Weighted clusters for the spin-1/2 J–Q model on the triangular lattice, Q = 0.5

Spins 1/2 sit on the infinite triangular lattice. Its 2D cell has one site (A), and A(1,0) is A shifted by (1,0) cells. Each cell's three bonds are equivalent, with J = 1: A–A(1,0), A–A(0,1), A–A(1,−1).
H = Σ J Sᵢ·Sⱼ − Q Σ R counts each bond once, with Q = 0.5 and ħ = 1. Each cell has a term R on the rings A–A(0,1)–A(1,0)–A(1,−1), A–A(0,1)–A(1,1)–A(1,0) and A–A(1,−1)–A(2,−1)–A(1,0). On a ring 1–2–3–4, R = Π₁₂Π₃₄ + Π₁₄Π₂₃, with the singlet projector Πᵢⱼ = 1/4 − Sᵢ·Sⱼ. Bound the ground-state energy per site, e.

Bounds are rounded outwards (lower ones down, upper ones up). Unless stated otherwise, gaps and percentages come from the printed numbers.

Let c be the mean of ⟨S·S⟩ over the bonds and r that of ⟨R⟩ over the rings. Then e = 3c − 1.5 r. One bond has S·S = −3/4, 1/4 at total spin 0, 1, with levels −0.75, 0.25. R lies between 0 and 3/2. Term by term, e ≥ −6 × 0.75 = −4.5000.

Any state bounds e from above. These repeat a unit along the given cell vectors, perhaps with commuting or disjoint gates on top, so that interval arithmetic can evaluate them on the infinite lattice.
optimized unit | repeated by | e ≤
three unentangled spins | (1,1) (1,−2) | −0.7968
one 16-site cluster | (3,2) (2,−4) | −1.1794
one 16-site cluster joined by three 4-site gates | (3,2) (2,−4) | −1.2034

For Anderson's cluster bound, spread one cell's total couplings, 3 for c and −1.5 for r, over the matching terms in a cluster, to make an operator W. Averaged over its symmetry copies, ⟨W⟩ = e in the ground state, so e ≥ λ for its lowest eigenvalue λ. The weights can be tuned, and other terms added with weights that cancel over equivalent places, since neither changes that average. These are six of 42 clusters tried with tuned weights, each the best trade-off of bound and simplicity in its size range, except V, picked as a weaker contrast:
I, A with five of its six neighbours: A, A(−1,0), A(0,−1), A(−1,1), A(0,1), A(1,−1)
II, a triangle with five of its nine neighbours: A, A(1,0), A(0,1), A(−1,1), A(1,1), A(1,−1), A(2,0), A(2,−1)
III, A with its six neighbours and four further sites: A, A(−1,0), A(0,−1), A(−1,1), A(1,0), A(0,1), A(1,−1), A(1,−2), A(−1,2), A(−1,−1), A(−2,1)
IV, A with its six neighbours and six further sites: A, A(1,0), A(−1,0), A(0,1), A(0,−1), A(1,−1), A(−1,1), A(1,1), A(−1,−1), A(2,−1), A(−2,1), A(1,−2), A(−1,2)
V, A with its six neighbours and six further sites: A, A(1,0), A(−1,0), A(0,1), A(0,−1), A(1,−1), A(−1,1), A(2,0), A(−2,0), A(0,2), A(0,−2), A(2,−2), A(−2,2)
VI, a bond with its eight neighbours and six further sites: A, A(1,0), A(0,1), A(1,−1), A(−1,0), A(2,0), A(0,−1), A(1,1), A(−1,1), A(2,−1), A(0,2), A(1,−2), A(−1,2), A(2,−2), A(−1,3), A(2,−3)

The table has certified lower bounds on e, with the number of free weights in brackets. The gap is from a row's best bound to the best trial state's energy, relative to 1.0159, that state's depth below the infinite-temperature energy −0.1875.
cluster | sites | bonds | equal weights | tuned weights | added pair terms | added four-site terms | gap | seconds
I | 6 | 9 | −2.2640 | −1.6840 (5) | −1.6734 (7) | −1.5672 (18) | 36% | 0.1
II | 8 | 14 | −1.9252 | −1.5083 (10) | −1.5038 (15) | −1.4537 (78) | 25% | 0.5
III | 11 | 20 | −1.6449 | −1.4626 (15) | −1.4496 (30) | not run | 24% | 1
IV | 13 | 24 | −1.4836 | −1.4396 (3) | −1.4321 (6) | −1.4083 (52) | 20% | 5
V | 13 | 18 | −1.8118 | −1.5375 (2) | −1.4860 (5) | −1.4188 (27) | 21% | 5
VI | 16 | 33 | −1.6342 | −1.4220 (15) | −1.3981 (35) | not run | 19% | 36
On VI, tuned weights close 49% of the gap from −1.6342 and added pair terms 5.5%.

Number the sites of VI from 1 to 16. Each row's terms share its weight evenly.
for | terms | equal weight | mean in a ground state of that W | tuned weight
c | 1–2 | 1/11 | 0.026 | 0.195
c | 1–3, 1–4, 2–3, 2–4 | 4/11 | −0.243 | 1.235
c | 1–5, 2–6 | 2/11 | 0.190 | 0.121
c | 1–7, 1–9, 2–8, 2–10 | 4/11 | −0.377 | 0.528
c | 3–8, 3–9, 4–7, 4–10 | 4/11 | 0.086 | 0.51
c | 3–11, 3–13, 4–12, 4–14 | 4/11 | −0.390 | 0.648
c | 5–7, 5–9, 6–8, 6–10 | 4/11 | −0.473 | −0.123
c | 7–12, 8–11, 9–13, 10–14 | 4/11 | −0.263 | 0.009
c | 11–13, 12–14 | 2/11 | 0.180 | −0.014
c | 11–15, 12–16, 13–15, 14–16 | 4/11 | −0.444 | −0.109
r | 1–3–2–4 | −1/14 | 0.592 | −0.001
r | 1–3–8–2, 1–4–10–2, 7–1–2–4, 9–1–2–3 | −2/7 | 0.395 | −0.515
r | 3–2–6–8, 4–2–6–10, 5–7–4–1, 5–9–3–1 | −2/7 | 0.385 | −0.472
r | 3–11–8–2, 4–2–10–14, 7–1–4–12, 9–13–3–1 | −2/7 | 0.826 | −0.287
r | 2–8–6–10, 5–9–1–7 | −1/7 | 1.190 | −0.005
r | 7–12–14–4, 9–13–11–3, 12–4–10–14, 13–3–8–11 | −2/7 | 0.359 | −0.117
r | 12–4–14–16, 13–15–11–3 | −1/7 | 1.157 | −0.103
Equal weights let c be −0.473 on 5–7 but 0.190 on the equivalent 1–5. Tuning gives these two terms the weights −0.031 and 0.061, and both means become −0.198 in a mixture of the tuned W's lowest states. For total Sᶻ = 0, 1, 2, 3, 4, W's lowest levels are −1.4220, −1.4219, −1.4121, −1.3959, −1.3756, and no other sector goes below the least of them. With these rounded weights, interval Cholesky factorization proves W ≥ −1.4220, so e ≥ −1.4220.

That optimum still tells apart operators that the lattice makes equivalent. Added terms equalize the sets (a), (b) and (c) in turn, each the best of up to four tried, using 13 of the 20 further free weights.
set | added terms | mean just before its turn | weight
(a) | S·S on 1–15, 1–16, 2–15, 2–16 | −0.036 | 0.257
(a) | S·S on 3–12, 3–14, 4–11, 4–13 | −0.056 | 0.091
(a) | S·S on 5–8, 5–10, 6–7, 6–9 | −0.141 | −0.163
(a) | S·S on 5–11, 5–14, 6–12, 6–13 | −0.154 | −0.089
(a) | S·S on 7–8, 9–10 | −0.147 | −0.129
(a) | S·S on 7–13, 8–14, 9–12, 10–11 | −0.089 | 0.033
(b) | S·S on 1–8, 1–10, 2–7, 2–9 | 0.099 | −0.188
(b) | S·S on 1–12, 1–13, 2–11, 2–14 | 0.108 | 0.016
(b) | S·S on 3–4 | 0.101 | −0.008
(b) | S·S on 3–5, 3–6, 4–5, 4–6 | 0.106 | 0.052
(b) | S·S on 3–15, 4–16 | 0.097 | −0.038
(b) | S·S on 7–9, 8–10 | 0.146 | 0.123
(b) | S·S on 7–14, 8–13, 9–11, 10–12 | 0.126 | 0.043
(c) | S·S on 5–6 | −0.144 | −0.024
(c) | S·S on 5–15, 5–16, 6–15, 6–16 | 0.027 | 0.048
(c) | S·S on 7–11, 8–12, 9–14, 10–13 | −0.031 | −0.024
The 17 earlier weights are now 0.324, 0.941, 0.434, 0.7, 0.479, 0.32, 0.056, −0.075, −0.008, −0.171, −0.129, −0.452, −0.32, −0.407, 0.001, −0.069, −0.124. With this rounding, W ≥ −1.3997, so e ≥ −1.3997, a gain of 0.0223. With unrounded weights, the three steps bring 68%, 17% and 15% of the gain. The table's −1.3981 comes from a separate certificate, with all 35 free weights tuned to seven decimals.

The best lower bound is the table's entry for VI with added pair terms, whose certificate isn't printed. So −1.3981 ≤ e ≤ −1.2034, which is 0.4066 to 0.6013 below the unentangled state's −0.7968. Diagonalizing 18 sites with periods (4,−2) (1,4) gives an uncertified −1.3949.
uncertified mean | optimum of cluster VI | best trial state | difference × coefficient in e
c | −0.1915 | −0.1696 | 0.0657
r | 0.5492 | 0.4631 | 0.1292
The last column adds up to 0.1949, which differs from cluster VI's gap of 0.1947 owing to rounding.

Retuning cluster IV, without added terms, at other values of Q gives these bounds, beside its uncertified means:
Q | e ≥ | c | r
−0.1 | −0.4479 | −0.20 | 0.52
0.1 | −0.7714 | −0.20 | 0.55
0.3 | −1.1035 | −0.20 | 0.56
0.7 | −1.7771 | −0.20 | 0.56
0.9 | −2.1153 | −0.20 | 0.56
1.3 | −2.7939 | −0.19 | 0.57
Used as a trial state at another Q, the original ground state has energy e + (−3r)(Q − 0.5), which can't be below that row's bound. Since e ≤ −1.2034, Q = 1.3 gives r ≤ (−2.7939 + 1.2034)/(−2.4) ≤ 0.663 and Q = −0.1 gives r ≥ (−0.4479 + 1.2034)/1.8 ≥ 0.419.